Lattice gas on the hyperoctagon lattice, with a hard core, V₂ and V₃

The infinite hyperoctagon lattice has sites (1,0,−1), (0,0,0), (−1,1,0), (0,−1,1), repeated with periods (2,2,2), (2,−2,2) and (−2,2,2), with metric R² = x² + y² + z². Each site has an occupation n = 0 or 1, and H = Σ V nᵢnⱼ, counting each pair once, with couplings labelled by symmetry class. No two particles may form a pair of class 1.

class | R² | example | pairs per site
1 | 2 | (0,0,0) to (−1,1,0) | 3/2
2 | 6 | (2,1,−1) to (0,0,0) | 3
3 | 10 | (0,0,0) to (3,1,0) | 3

Bound the least energy per site E₀ at each density θ from 0 to close packing, for (V₂, V₃) = (6, 1).

With spatial averages θ = ⟨n⟩ and P = ⟨nᵢnⱼ⟩, the energy per site is E = 3V₂P₂ + 3V₃P₃. An inequality that holds in every state of a small cluster can be averaged over all the cluster's symmetry images. That makes it a linear constraint on these moments in any configuration, periodic or not. Below, a, b, c, … are the values on a cluster's sites, in order, and brackets give the classes of their pairs. Coexisting domains of two structures attain the chord between their points (θ, E). Kanamori's method proves a chord to be E₀ by writing E minus the chord as a sum of nonnegative terms.

For (6, 1), E = 18P₂ + 3P₃. A search of periodic cells suggests these structures, with moments (θ, P₂, P₃):
I: the empty lattice; (0, 0, 0); E = 0
II: particles only where x + y ≡ 1 mod 4 (4-site cell, space group R32); (1/4, 0, 0); E = 0
III: particles only where 3x + 2y − z ≡ 0, 1 mod 8 (8-site cell, space group C2); (3/8, 1/6, 1/6); E = 7/2
IV: particles only where 5x + 2y − z ≡ 0, 1, 8, 10 mod 12 (12-site cell, space group P321); (5/12, 1/4, 1/6); E = 5
V: particles only where 2x + y ≡ 0, 1 mod 4 (8-site cell, space group P4₃32); (1/2, 1/2, 0); E = 9

Chord I–II is exact, as E = 18P₂ + 3P₃ ≥ 0.
On the tetrahedron a (1,0,−1), b (2,1,−1), c (0,0,0), d (−1,1,0) [ab, ac, cd excluded; ad, bc in class 2; bd in 3], the integer N = a+b+c+d has ⟨N⟩ = 4θ and ⟨N²⟩ = 4θ + 4P₂ + 2P₃, so (N−1)(N−2) ≥ 0 gives L₁ = 1 − 4θ + 2P₂ + P₃ ≥ 0.
On the centred triangle a (1,0,−1), b (0,0,0), c (−1,1,0), d (0,−1,1) [ab, bc, bd excluded; ac, ad, cd in 2], N = a+b+c+d has ⟨N⟩ = 4θ and ⟨N²⟩ = 4θ + 6P₂, so (N−1)(N−2) ≥ 0 gives L₂ = 1 − 4θ + 3P₂ ≥ 0.
Chord II–III is exact, as E − (28θ − 7) = 3L₁ + 4L₂ ≥ 0.
On a (2,2,−2), b (1,0,−1), c (2,1,−1), d (0,0,0), e (−1,1,0), f (3,1,0), g (0,−1,1), k (−1,2,1), l (0,3,1), m (2,−2,2), o (1,−1,2), p (−2,2,2), r (1,0,3), add these lines, whose means follow the arrows:
  d − (b + c + e + f + g + k + l + o + r) − 2(a + m + p) → −14θ
  ab + af + ep + gm + lp + mr → 6P₂
  −(bo + ce + gk) − 2(df + dl + dr) → −9P₃
  al + fl + fm + fr + lr + pr − (bl + ck + co + er + fg + ko) → 0, in a further class 5, with R² = 14
Over 854 allowed states the least sum is −6, so L₃ = 6 − 14θ + 6P₂ − 9P₃ ≥ 0.
Chord III–IV is not proved: E − (36θ − 91/9) = 7L₁ + (4/9)L₂ + (4/9)L₃ ≥ 0 falls 1/9 short, at moments (7/18, 5/27, 5/27) for which no structure was found.
On (1,0,−1), (0,0,0), (3,1,0) [ab excluded; ac in 2; bc in 3], (a+b−c)(a+b−c−1) ≥ 0 gives L₄ = θ − P₂ − P₃ ≥ 0.
Chord IV–V is exact, as E − (48θ − 15) = 15L₁ + 12L₄ ≥ 0.
Also 1/2 − θ = (1/2)L₁ + L₄ + (1/2)P₃, so V is close-packed.

So at chemical potential μ the ground state has θ = 1/4 for 0 < μ < 28. This leaves out the structures next to an unproved chord. A linear program at fixed θ also bounds E₀, starting from the range that the one-site moment leaves each term alone (Fréchet's inequalities). The table gives its bound at the θ of II, III, IV and V as larger clusters are admitted, and the worst gap there, relative to |E| = 9 of V.

θ | 1/4 | 3/8 | 5/12 | 1/2 | gap
each term alone (Fréchet) | 0 | 0 | 0 | 0 | 100%
plus L on ≤ 3 sites | 0 | 0 | 0 | 0 | 100%
plus L on ≤ 4 sites | 0 | 7/2 | 5 | 9 | 0
plus L on ≤ 13 sites | 0 | 7/2 | 5 | 9 | 0

The searches whose results were kept took 0.3 s, with candidate clusters and inequalities already listed.